Two proposed lower bounds for three attracting masses, 1, 5 and 9

In the 3D continuum (ħ = 1), three particles with masses 1, 5 and 9 have
H = p₁²/2 + p₂²/10 + p₃²/18 − 1/r₁₂ − 5/r₁₃ − 3/r₂₃.
E is the bottom of the spectrum at zero total momentum.
Test these claims.
(a) The local energy of exp(−5r₁₂/6 − 9r₁₃/2 − 135r₂₃/14) is −2195/84 − (15/4)·cos θ₁ − (45/28)·cos θ₂ − (135/28)·cos θ₃, with θᵢ the angle at i. A triangle's cosines sum to at most 3/2, at 60°, so E ≥ −2195/84 − (15/4 + 45/28 + 135/28)/2.
(b) Replace each −g/r by its tangent in r², −3g/(2d) + gr²/(2d³), with g/d³ = 5mᵢmⱼ. All six modes then have frequency √75, so E ≥ 3√75 − 1.5·(25^(1/3) + 1125^(1/3) + 2025^(1/3)).

Final and intermediate bounds are rounded outwards (lower ones down, upper ones up) unless marked otherwise, with their coefficients rounded in the safe direction. The gap comes from the printed bounds.

1. A trial state. Any state's mean energy bounds E from above. Put r₁₂ = x + y, r₁₃ = x + z, r₂₃ = y + z, with volume r₁₂r₁₃r₂₃ dx dy dz. For the weight exp(−αx − βy − γz), let Π = αβγ. In units of 1/Π³, the overlap (the integral of 1) is 2(α + β + γ)(αβ + αγ + βγ) − 4Π, and the integral of 1/r₁₂ is 2α²β² + (α + β + γ)Π. By parts, ψ = e^(−F) has ⟨p²⟩ = ⟨∇²F⟩/2. Take ψ = exp(−r₁₂/2 − 3r₁₃/2 − 7r₂₃/2).
ψ² has (α, β, γ) = (4, 8, 10), Π = 320 and overlap 2·22·152 − 4·320 = 5408. 1/r₁₂ gives 2·32² + 7040 = 9088, 1/r₁₃ gives 2·40² + 7040 = 10240 and 1/r₂₃ gives 2·80² + 7040 = 19840.
Then p₁² gives (1/2)·9088 + (3/2)·10240 = 19904, p₂² gives (1/2)·9088 + (7/2)·19840 = 73984 and p₃² gives (3/2)·10240 + (7/2)·19840 = 84800. The kinetic energy is (1/2)·19904 + 0.1·73984 + (1/18)·84800 = 992768/45 and the net attraction is 9088 + 5·10240 + 3·19840 = 119808.
Multiplying the exponents by λ gives ⟨H⟩ ≤ 4.0795λ² − 22.153λ. At λ ≈ 2.715, E ≤ −22.153²/(4·4.0795) ≤ −30.07.

2. A bound that holds. Each of these momenta is conjugate to its pair's separation, and is squared using p₁ + p₂ + p₃ = 0:
k₁₂ = 0.8p₁ − p₂/5, k₁₂² = 0.8p₁² + p₂²/5 − 0.16p₃²
k₁₃ = 0.93p₁ − 0.07p₃, k₁₃² = 0.93p₁² − 0.0651p₂² + 0.07p₃²
k₂₃ = 3p₂/4 − p₃/4, k₂₃² = −3p₁²/16 + 3p₂²/4 + p₃²/4
The kinetic energy is at least 0.0978k₁₂² + 0.483k₁₃² + 0.149k₂₃², term by term:
p₁²: 0.8·0.0978 + 0.93·0.483 − (3/16)·0.149 ≤ 1/2
p₂²: 0.2·0.0978 − 0.0651·0.483 + (3/4)·0.149 ≤ 0.1
p₃²: −0.16·0.0978 + 0.07·0.483 + (1/4)·0.149 ≤ 1/18
As ak² − g/r ≥ −g²/(4a), E ≥ −(1/0.0978 + 25/0.483 + 9/0.149)/4 ≥ −30.60.

3. The claims.
(a) comes to −31.22 (rounded up). That's true, as E ≥ −30.60, but the argument fails. With unequal weights the equilateral triangle isn't the worst: the cosine terms reach 135/28 + 15/4 − 45/28 ≈ 6.964, not 5.089.
(b) comes to −12.99 (rounded down), and is false: the trial state lies at least 17.08 below it. −1/r is concave in r², so its tangents lie above it, and the number is an upper bound.

Result: −30.60 ≤ E ≤ −30.07. The gap is 1.8% of the trial state's total binding, 30.07.